Conserved strings in an Ising model with transverse fields on some sites on a graph of six sites and eight bonds

Each site has a spin ½ with Pauli matrices X, Y, Z, and a string is a product of these. Find the lowest eigenvalue E₀, and the next, of
  (a) H = −4Z₁Z₂ − 4Z₁Z₃ − Z₂Z₄ − Z₂Z₅ − Z₃Z₄ − Z₃Z₅ − 4Z₄Z₆ − 4Z₅Z₆ − 4X₂ − 2X₆
  (b) H = 2Z₁Z₂ + 2Z₁Z₃ + 2Z₂Z₄ + 2Z₂Z₅ + 2Z₃Z₄ + 2Z₃Z₅ + 2Z₄Z₆ + 2Z₅Z₆ − 2X₂ − X₃
  (c) H = −Z₁Z₂ − Z₁Z₃ − Z₂Z₄ − Z₂Z₅ − Z₃Z₄ − Z₃Z₅ − Z₄Z₆ − Z₅Z₆ − 2X₃

Lower bounds are rounded down. Percentages come from the rounded numbers as printed.

(a) A sum Σ aP of mutually anticommuting strings squares to Σ a², so it is at least −√(Σ a²). Splitting the terms into such groups,
  −4X₂ − 4Z₁Z₂ ≥ −√(16 + 16) = −4√2
  −2X₆ − 4Z₄Z₆ ≥ −√(4 + 16) = −2√5
  −4Z₁Z₃ − Z₂Z₄ − Z₃Z₄ − Z₂Z₅ − Z₃Z₅ − 4Z₅Z₆ ≥ −12 (term by term)
and E₀ ≥ −12 − 4√2 − 2√5 ≥ −22.1290.

The independent strings q₁ = Z₁Z₃, q₂ = Z₁Z₄ and q₃ = Z₁Z₅ commute with each other and with every term, so each can be set to ±1. Since Z₂Z₄ = q₂·Z₁Z₂, Z₂Z₅ = q₃·Z₁Z₂, Z₅Z₆ = q₂q₃·Z₄Z₆, Z₁Z₃ = q₁, Z₃Z₄ = q₁q₂, Z₃Z₅ = q₁q₃,
  H = −4q₁ − q₁q₂ − q₁q₃ + (−4 − q₂ − q₃)Z₁Z₂ − 4X₂ + (−4 − 4q₂q₃)Z₄Z₆ − 2X₆.
Here Z₁Z₂ and X₂ anticommute, and Z₄Z₆ and X₆ anticommute, while the two groups commute. In a sector both groups and their product are traceless, so each gives a square root with either sign.

Each row is a sector. Its lowest level is the constant, if any, minus the length of each vector of coefficients.
q₁ q₂ q₃ | constant | coefficients of Z₁Z₂, X₂ | coefficients of Z₄Z₆, X₆ | lowest level
+ + + | −6 | (−6, −4) | (−8, −2) | −6 − 2√13 − 2√17 ≈ −21.457
+ + − | −4 | (−4, −4) | (0, −2) | −6 − 4√2 ≈ −11.657
+ − + | −4 | (−4, −4) | (0, −2) | −6 − 4√2 ≈ −11.657
+ − − | −2 | (−2, −4) | (−8, −2) | −2 − 2√5 − 2√17 ≈ −14.718
− + + | 6 | (−6, −4) | (−8, −2) | 6 − 2√13 − 2√17 ≈ −9.457
− + − | 4 | (−4, −4) | (0, −2) | 2 − 4√2 ≈ −3.657
− − + | 4 | (−4, −4) | (0, −2) | 2 − 4√2 ≈ −3.657
− − − | 2 | (−2, −4) | (−8, −2) | 2 − 2√5 − 2√17 ≈ −10.718

Each choice of the q's and of the roots' signs holds two states. So E₀ = −6 − 2√13 − 2√17 ≈ −21.4573, with two states. The next level is −2 − 2√5 − 2√17, and the gap is 4 − 2√5 + 2√13 ≈ 6.7390. The first bound was 3.1% too low.

(b) Grouping the terms,
  −2X₂ + 2Z₁Z₂ ≥ −√(4 + 4) = −2√2
  −X₃ + 2Z₁Z₃ ≥ −√(1 + 4) = −√5
  2Z₂Z₄ + 2Z₃Z₄ + 2Z₂Z₅ + 2Z₃Z₅ + 2Z₄Z₆ + 2Z₅Z₆ ≥ −12 (term by term)
and E₀ ≥ −12 − 2√2 − √5 ≥ −17.0645.

The independent strings q₁ = Z₁Z₄, q₂ = Z₁Z₅ and q₃ = Z₄Z₆ commute with each other and with every term, so each can be set to ±1. Since Z₂Z₄ = q₁·Z₁Z₂, Z₂Z₅ = q₂·Z₁Z₂, Z₃Z₄ = q₁·Z₁Z₃, Z₃Z₅ = q₂·Z₁Z₃, Z₄Z₆ = q₃, Z₅Z₆ = q₁q₂q₃,
  H = 2q₃ + 2q₁q₂q₃ + (2 + 2q₁ + 2q₂)Z₁Z₂ − 2X₂ + (2 + 2q₁ + 2q₂)Z₁Z₃ − X₃.
Here Z₁Z₂ and X₂ anticommute, and Z₁Z₃ and X₃ anticommute, while the two groups commute. In a sector both groups and their product are traceless, so each gives a square root with either sign.

q₁ q₂ q₃ | constant | coefficients of Z₁Z₂, X₂ | coefficients of Z₁Z₃, X₃ | lowest level
+ + + | 4 | (6, −2) | (6, −1) | 4 − 2√10 − √37 ≈ −8.407
+ + − | −4 | (6, −2) | (6, −1) | −4 − 2√10 − √37 ≈ −16.407
+ − + | 0 | (2, −2) | (2, −1) | −2√2 − √5 ≈ −5.064
+ − − | 0 | (2, −2) | (2, −1) | −2√2 − √5 ≈ −5.064
− + + | 0 | (2, −2) | (2, −1) | −2√2 − √5 ≈ −5.064
− + − | 0 | (2, −2) | (2, −1) | −2√2 − √5 ≈ −5.064
− − + | 4 | (−2, −2) | (−2, −1) | 4 − 2√2 − √5 ≈ −1.064
− − − | −4 | (−2, −2) | (−2, −1) | −4 − 2√2 − √5 ≈ −9.064

Each choice of the q's and of the roots' signs holds two states. So E₀ = −4 − 2√10 − √37 ≈ −16.4073, with two states. The next level is −4 − 2√2 − √5, and the gap is −2√2 − √5 + 2√10 + √37 ≈ 7.3428. The first bound was 4.0% too low.

(c) Grouping the terms,
  −2X₃ − Z₁Z₃ ≥ −√(4 + 1) = −√5
  −Z₁Z₂ − Z₂Z₄ − Z₃Z₄ − Z₂Z₅ − Z₃Z₅ − Z₄Z₆ − Z₅Z₆ ≥ −7 (term by term)
and E₀ ≥ −7 − √5 ≥ −9.2361.

The independent strings q₁ = Z₁Z₂, q₂ = Z₁Z₄, q₃ = Z₁Z₅ and q₄ = Z₄Z₆ commute with each other and with every term, so each can be set to ±1. Since Z₃Z₄ = q₂·Z₁Z₃, Z₃Z₅ = q₃·Z₁Z₃, Z₁Z₂ = q₁, Z₂Z₄ = q₁q₂, Z₂Z₅ = q₁q₃, Z₄Z₆ = q₄, Z₅Z₆ = q₂q₃q₄,
  H = −q₁ − q₁q₂ − q₁q₃ − q₄ − q₂q₃q₄ + (−1 − q₂ − q₃)Z₁Z₃ − 2X₃.
Here Z₁Z₃ and X₃ anticommute. In a sector their sum is traceless, and gives a square root with either sign.

q₁ q₂ q₃ q₄ | constant | coefficients of Z₁Z₃, X₃ | lowest level
+ + + + | −5 | (−3, −2) | −5 − √13 ≈ −8.606
+ + + − | −1 | (−3, −2) | −1 − √13 ≈ −4.606
+ + − + | −1 | (−1, −2) | −1 − √5 ≈ −3.236
+ + − − | −1 | (−1, −2) | −1 − √5 ≈ −3.236
+ − + + | −1 | (−1, −2) | −1 − √5 ≈ −3.236
+ − + − | −1 | (−1, −2) | −1 − √5 ≈ −3.236
+ − − + | −1 | (1, −2) | −1 − √5 ≈ −3.236
+ − − − | 3 | (1, −2) | 3 − √5 ≈ 0.764
− + + + | 1 | (−3, −2) | 1 − √13 ≈ −2.606
− + + − | 5 | (−3, −2) | 5 − √13 ≈ 1.394
− + − + | 1 | (−1, −2) | 1 − √5 ≈ −1.236
− + − − | 1 | (−1, −2) | 1 − √5 ≈ −1.236
− − + + | 1 | (−1, −2) | 1 − √5 ≈ −1.236
− − + − | 1 | (−1, −2) | 1 − √5 ≈ −1.236
− − − + | −3 | (1, −2) | −3 − √5 ≈ −5.236
− − − − | 1 | (1, −2) | 1 − √5 ≈ −1.236

Each choice of the q's and of the roots' signs holds two states. So E₀ = −5 − √13 ≈ −8.6056, with two states. The next level is −3 − √5, and the gap is 2 − √5 + √13 ≈ 3.3695. The first bound was 7.3% too low.